Two qubits with antisymmetric exchange, and one mode with tilted coupling

With Pauli matrices X, Y, Z and an untruncated oscillator a, in units of a's quantum,
H = 0.25(Z₁ + Z₂) + 0.5(X₁Z₂ − Z₁X₂) + a†a + (0.4X₁ + 0.2Z₁)(a + a†).
Bound the ground energy E from below, by sums of squares and by constraints on the ground state's moments.

Bounds are rounded outwards (lower ones down, upper ones up). Gaps and percentages come from the printed numbers, unless stated otherwise.

H is real. A Ritz state with up to 6 quanta gives E ≤ −1.21631481, which is S ≈ 0.0983 below the uncoupled level at −1.118. Dropping the square A†A with A = 0.4X₁ + 0.2Z₁ + a leaves −0.2 + 0.25(Z₁ + Z₂) + 0.5(X₁Z₂ − Z₁X₂), so E ≥ −1.3181, a gap of 1.0 S.

Any other squares A†A may be dropped too, if what remains acts on the qubits alone. Letting A combine a, a† and qubit operators of the same symmetry gives −1.2210, closing 95% of that gap. Further terms in A, the best pair first, with the runners-up in brackets:
Y₁Y₂a and Y₁Y₂a†: −1.21688, 99% closed (in their place, the pair with Z₁Z₂a would reach about −1.21696 and that with Z₁X₂a −1.21779).
Z₁a and Z₁a†: −1.21655, 99.8% closed (in their place, the pair with iX₁Y₂a would reach about −1.21655 and that with Z₂a −1.21656).

Pruned and rounded, such a certificate is H = R + Σ Qᵢⱼvᵢ†vⱼ, with Q positive semidefinite and given by its lower triangle:
v = (X₁, iY₁, Z₁, iY₁X₂, Y₁Y₂, iY₁Z₂, a, a†),
Q = [0.282; −0.02, 0.003; 0.161, −0.012, 0.095; 0.194, −0.017, 0.118, 0.163; 0.029, −0.003, 0.019, 0.03, 0.008; 0.136, −0.012, 0.083, 0.114, 0.021, 0.081; 0.31, −0.009, 0.143, 0.083, −0.017, 0.058, 0.954; 0.09, −0.009, 0.057, 0.083, 0.017, 0.058, 0, 0.046].
Expanding reproduces H's terms with oscillators, here up to adjoints:
X₁a: 0.31 + 0.09 = 0.4
Z₁a: 0.143 + 0.057 = 0.2
a†a: 0.954 + 0.046 = 1
iY₁a: 0.009 − 0.009 = 0
iY₁X₂a: −0.083 + 0.083 = 0
Y₁Y₂a: −0.017 + 0.017 = 0
iY₁Z₂a: −0.058 + 0.058 = 0
What remains is R = −0.678 + 0.024X₁ + 0.21Z₁ + 0.076X₂ + 0.214Z₂ − 0.236X₁X₂ + 0.334X₁Z₂ − 0.112Z₁X₂ + 0.272Z₁Z₂, whose lowest eigenvalue gives E ≥ −1.235. This short version closes 82% of the first gap.

Allowing every A that is linear in the oscillator is the same as minimizing ⟨H⟩ over moments of degree 2 with all ⟨A†A⟩ ≥ 0, and gives −1.21647. An eigenstate also has ⟨[H, O]⟩ = 0, which that optimum violates. Of the most violated cases, these four gain most, with shares from unrounded bounds:
[H, X₂a²] = −0.8X₁X₂a − 0.4Z₁X₂a − 2X₂a² + 0.5iY₂a² + iX₁Y₂a² has the mean 0.015. Imposed alone, it closes 36% of what is left.
[H, iY₂a²] = −0.8iX₁Y₂a − 0.4iZ₁Y₂a + 0.5X₂a² − 2iY₂a² + X₁X₂a² + Z₁Z₂a² has the mean −0.0074. Imposed alone, it closes 17% of what is left.
[H, X₁Z₂a] = −0.4Z₂ + 0.2iY₁Z₂ − X₁Z₂a + 0.5iY₁Z₂a + 0.4i(Y₁Z₂a² + Y₁Z₂a†a) has the mean −0.0035. Imposed alone, it closes 8.0% of what is left.
[H, Z₁X₂a] = −0.2X₂ − 0.4iY₁X₂ − Z₁X₂a + 0.5iZ₁Y₂a − 0.8i(Y₁X₂a² + Y₁X₂a†a) has the mean −0.0036. Imposed alone, it closes 6.6% of what is left.
A ground state has ⟨O†[H, O]⟩ ≥ 0 as well, since O cannot lower its energy. One case limits the fourth moment:
O = a²: ⟨0.8X₁a†²a + 0.4Z₁a†²a + 2a†²a²⟩ ≤ 0.

In the table O runs over the products whose commutator fits the degree, and ⟨Oᵢ†[H, Oⱼ]⟩ is a positive matrix.
constraints | moments | lower bound | gap/S | time
degree 2: squares | 51 | −1.21647 | 0.0016 | 9 ms
and [H, O] | 51 | −1.216330 | 1.5e-4 | 10 ms
and O†[H, O] | 51 | −1.21631483 | 2.0e-7 | 40 ms
degree 4: squares alone | 125 | −1.21647 | 0.0016 | 40 ms
and O†[H, O] for O = a² | 125 | −1.21631507 | 2.6e-6 | 30 ms
and [H, O] | 125 | −1.21631483 | 2.0e-7 | 50 ms
and O†[H, O] | 125 | −1.21631482* | 1.0e-7 | 0.1 s
*Proved, but the solver was too inaccurate to tell whether these constraints give more.
Squares of degree 4 alone gain nothing, as their quartic terms cannot cancel. The solver's residuals are bounded with the ground state's ‖aᵏψ‖ ≤ 0.6ᵏ, which follows from taking those powers for O. Maximizing ⟨H⟩ under the last row's constraints gives E ≤ −1.2163148 with no trial state.

With ⟨H⟩ held below the Ritz bound, the sixth row encloses these moments of the equal mixture of ground states:
moment | first row's optimum (uncertified) | proved
⟨Z₁⟩ | −0.366 | [−0.3666, −0.3665]
⟨Z₂⟩ | −0.476 | [−0.4758, −0.4757]
⟨X₁Z₂⟩ | −0.893 | [−0.8933, −0.8932]
⟨Z₁X₂⟩ | 0.821 | [0.8206, 0.8207]
⟨X₁a⟩ | −0.218 | [−0.2175, −0.2174]
⟨Z₁a⟩ | −0.086 | [−0.0853, −0.0852]
⟨a²⟩ | 0.105 | [0.1040, 0.1041]
⟨a†a⟩ | 0.060 | [0.0592, 0.0593]